Frustrating spins 1/2 on a sawtooth chain of 3 triangles

All 7 sites have spin s = 1/2. H = Σ J Sᵢ·Sⱼ over 9 bonds:
J = 2 on 2–3, 3–4, 4–5, 5–6
J = 1 on 1–3, 5–7
J = x on 1–2, 3–5, 6–7
As x rises from 0, bound the first point x* at which the ground state's total spin changes.

Bounds are rounded outwards (lower ones down, upper ones up), and the intercepts and slopes of the states' lines are rounded up. Percentages come from the printed bounds.

Write H = A + xB. For x ≤ 0, Lieb–Mattis applies to the sublattices {1,2,4,6,7} and {3,5}, of spins 5×1/2 = 5/2 and 2×1/2 = 1, so S = 3/2. Let E be the lowest energy with S = 3/2, and F that of the other 3 sectors. Certified diagonalization (<0.1 s) gives, at x = 0:
S | multiplets | energy ≥ | slope ⟨B⟩ ≤
1/2 | 14 | −3.982 | 0.359
3/2 | 14 | −4.192 | 0.585
5/2 | 6 | −1.443 | 0.739
7/2 | 1 | 2.499 | 0.751

Split B into solvable pieces:
  S₁·S₂ ≥ −(1/2)×(1/2 + 1) = −0.75; likewise S₆·S₇
  S₃·S₅ ≥ −(1/2)×(1/2 + 1) = −0.75
So B ≥ −2×0.75 − 0.75 = −2.25. By Weyl, F ≥ −3.982 − 2.25x while E's state at x = 0 gives E ≤ −4.191 + 0.585x, so x* ≥ 0.209/2.835 ≥ 0.0737.

E and F are concave, so they lie above their chords and below their states' lines ⟨A⟩ + x⟨B⟩. The spin holds while one of E's lines is under F's chords, and has changed once one of F's lines is under E's chords. A coarse scan first finds the spin changed at x = 1, so start there.
x = 1: E ≥ −3.693 with line −4.06 + 0.368x, and F ≥ −4.052 (S = 1/2) with line −3.444 − 0.607x.
  −4.191 + 0.585x minus F's chord is −0.209 at 0 and 0.446 at 1, so x* ≥ 1×0.209/0.655 ≥ 0.31.
  −3.444 − 0.607x minus E's chord is 0.748 at 0 and −0.358 at 1, so x* ≤ 1×0.748/1.106 ≤ 0.68.
x = 0.5: E ≥ −3.917 with line −4.171 + 0.511x, and F ≥ −3.859 (S = 1/2) with line −3.915 + 0.114x.
  [0, 0.5] is safe: at worst, at 0.5, −3.915 < −3.859.
  −4.171 + 0.511x minus F's chord is −0.0565 at 0.5 and 0.392 at 1, so x* ≥ 0.5 + 0.5×0.0565/0.4485 ≥ 0.562.
  −3.444 − 0.607x minus E's chord is 0.1695 at 0.5 and −0.358 at 1, so x* ≤ 0.5 + 0.5×0.1695/0.5275 ≤ 0.661.
x = 0.7: E ≥ −3.819 with line −4.144 + 0.466x, and F ≥ −3.891 (S = 1/2) with line −3.558 − 0.474x.
  −4.171 + 0.511x minus F's chord is −0.0565 at 0.5 and 0.0777 at 0.7, so x* ≥ 0.5 + 0.2×0.0565/0.1342 ≥ 0.584.
  −3.558 − 0.474x minus E's chord is 0.122 at 0.5 and −0.0708 at 0.7, so x* ≤ 0.5 + 0.2×0.122/0.1928 ≤ 0.627.
x = 0.6: E ≥ −3.867 with line −4.16 + 0.49x, and F ≥ −3.851 (S = 1/2) with line −3.881 + 0.052x.
  [0.5, 0.6] is safe: at worst, at 0.6, −3.866 < −3.851.
  −4.16 + 0.49x minus F's chord is −0.015 at 0.6 and 0.074 at 0.7, so x* ≥ 0.6 + 0.1×0.015/0.089 ≥ 0.6168.
  −3.558 − 0.474x minus E's chord is 0.0246 at 0.6 and −0.0708 at 0.7, so x* ≤ 0.6 + 0.1×0.0246/0.0954 ≤ 0.6258.
x = 0.63: E ≥ −3.8518 with line −4.156 + 0.4829x, and F ≥ −3.8579 (S = 1/2) with line −3.577 − 0.4457x.
  −4.156 + 0.4829x minus F's chord is −0.01526 at 0.6 and 0.006127 at 0.63, so x* ≥ 0.6 + 0.03×0.01526/0.021387 ≥ 0.6214.
  −3.577 − 0.4457x minus E's chord is 0.02258 at 0.6 and −0.005991 at 0.63, so x* ≤ 0.6 + 0.03×0.02258/0.028571 ≤ 0.6238.
x = 0.623: E ≥ −3.8552 with line −4.157 + 0.4846x, and F ≥ −3.8548 (S = 1/2) with line −3.5787 − 0.4429x.
  [0.6, 0.623] is safe: at worst, at 0.623, −3.8551 < −3.8548.
  −4.156 + 0.4829x minus F's chord is −0.0003533 at 0.623 and 0.006127 at 0.63, so x* ≥ 0.623 + 0.007×0.0003533/0.0064803 ≥ 0.6233.
  −3.577 − 0.4457x minus E's chord is 0.0005289 at 0.623 and −0.005991 at 0.63, so x* ≤ 0.623 + 0.007×0.0005289/0.0065199 ≤ 0.6236.

So 0.6233 ≤ x* ≤ 0.6236. The width is 0.048% of the lower end, and Weyl's bound reached 12% of that end. To first order in x, S = 1/2 would cross at (−3.982 + 4.192)/(0.585 − 0.359) ≈ 0.929. Classical spins start to cant near 0.667. Further diagonalization finds a ground state with S = 1/2 at x = 0.625, 1, 1.5, 2, 3, 5 and 10.